Rydberg blockade on a 37-site patch of the triangular lattice, at detuning Δ = 6

37 atoms sit on a triangular grid of spacing 1 (dots are empty):
 .   1   2   .   .   3   4   .
   5   6   7   8   9  10  11
 .  12  13  14  15  16  17   .
  18  19  20  21  22  23  24
25  26  27  28  29  30  31  32
   .  33  34  35  36  37   .
A radius of 1.3 blockades 86 pairs. No such pair may be doubly excited. In units of half the Rabi frequency, H = −Σ σˣᵢ − Δk on the allowed configurations, where k counts excited atoms and Δ = 6. Bound the lowest energy E₀.

Bounds, including those on Hψ/ψ, ⟨k⟩ and the cliques' levels, are rounded outwards (lower ones down, upper ones up). Widths come from the printed bounds.

Keeping the blockade only inside the cliques {1,2,6}, {3,9,10}, {4,11}, {5,12}, {7,8,14}, {13,19,20}, {15,21,22}, {16,17,23}, {18,25,26}, {24,31,32}, {27,33,34}, {28,29,35}, {30,36,37} enlarges the space, which can only lower the energy. Each clique is then a superatom whose drive grows as √size, with lowest level −(6 + √(36 + 4×3))/2 > −6.465 and −(6 + √(36 + 4×2))/2 > −6.317, so E₀ ≥ −11×6.465 − 2×6.317 = −83.749. Keeping it inside the larger parts {1…18} and {19…37}, with 1559 and 2097 states, certified diagonalization gives E₀ ≥ −49.299 − 49.300 = −98.599.

Off-diagonal elements are ≤ 0, so E₀ ≥ min Hψ/ψ for any ψ > 0 (Barta). The N(k) configurations with k excitations leave at most F(k) atoms free to be excited. Take ψ = 2.2ᵏ. Then Hψ/ψ (last column) is lowest for an excited set that leaves the most free:
k | N | F | −k/2.2 − 6k − 2.2F ≥
0 | 1 | 37 | −81.4
1 | 37 | 34 | −81.26
2 | 580 | 31 | −81.11
3 | 5057 | 28 | −80.97
4 | 27,093 | 25 | −80.82
5 | 93,118 | 22 | −80.68
6 | 208,516 | 19 | −80.53
7 | 303,656 | 16 | −80.39
8 | 283,274 | 13 | −80.24
9 | 164,621 | 10 | −80.1
10 | 57,006 | 7 | −79.95
11 | 10,933 | 5 | −82
12 | 1016 | 2 | −81.86
13 | 34 | 0 | −83.91
So this ψ gives E₀ ≥ −83.91. From above, ψ = 13ᵏ weights the rows by N×169ᵏ, mostly k = 12 (14.9%) and k = 13 (84.1%). The unrounded weights give ⟨k⟩ ≥ 12.831, so E₀ ≤ −(6 + 2/13)⟨k⟩ ≤ −78.96.

Now let ψ be any function of k. Barta gives E₀ ≥ −82.56 if every ratio r(k) = ψ(k+1)/ψ(k) has F(k)r(k) ≤ 82.56 − 6k − k/r(k−1). Rounding each down:
  r(0) = 82.56/37 → 2.231
  r(1) = (82.56 − 6 − 1/2.231)/34 → 2.238
  r(2) = (82.56 − 12 − 2/2.238)/31 → 2.247
  r(3) = (82.56 − 18 − 3/2.247)/28 → 2.258
  r(4) = (82.56 − 24 − 4/2.258)/25 → 2.271
  r(5) = (82.56 − 30 − 5/2.271)/22 → 2.289
  r(6) = (82.56 − 36 − 6/2.289)/19 → 2.312
  r(7) = (82.56 − 42 − 7/2.312)/16 → 2.345
  r(8) = (82.56 − 48 − 8/2.345)/13 → 2.396
  r(9) = (82.56 − 54 − 9/2.396)/10 → 2.48
  r(10) = (82.56 − 60 − 10/2.48)/7 → 2.646
  r(11) = (82.56 − 66 − 11/2.646)/5 → 2.48
  r(12) = (82.56 − 72 − 12/2.48)/2 → 2.86
and finally 82.56 − 78 − 13/2.86 ≈ 0.015 ≥ 0. This is a tridiagonal eigenproblem with squared off-diagonals (k+1)F(k) = 37, 68, 93, 112, 125, 132, 133, 128, 117, 100, 77, 60, 26. Rayleigh's upper bound replaces F(k) by its mean (k+1)N(k+1)/N(k), giving 37, 62.7, 78.5, 85.7, 85.9, 80.6, 71.4, 59.7, 47.1, 34.6, 23.2, 13.4, 5.66.

Barta's and Rayleigh's bounds, each optimized separately, with parameters counted after symmetry and widths relative to the 0.97 that driving provably gains below −78:
  ψ(k), from the two tridiagonal eigenvalues (13 parameters): [−82.56, −78.97], 370%

Elsewhere ψ(k) gives [−7.97, −7.30] at Δ = −4, [−21.37, −16.89] at Δ = 0, [−37.28, −30.01] at Δ = 2 and [−261.32, −260.28] at Δ = 20. For large Δ the ends approach −13Δ − 26/Δ and −13Δ − 5.66/Δ.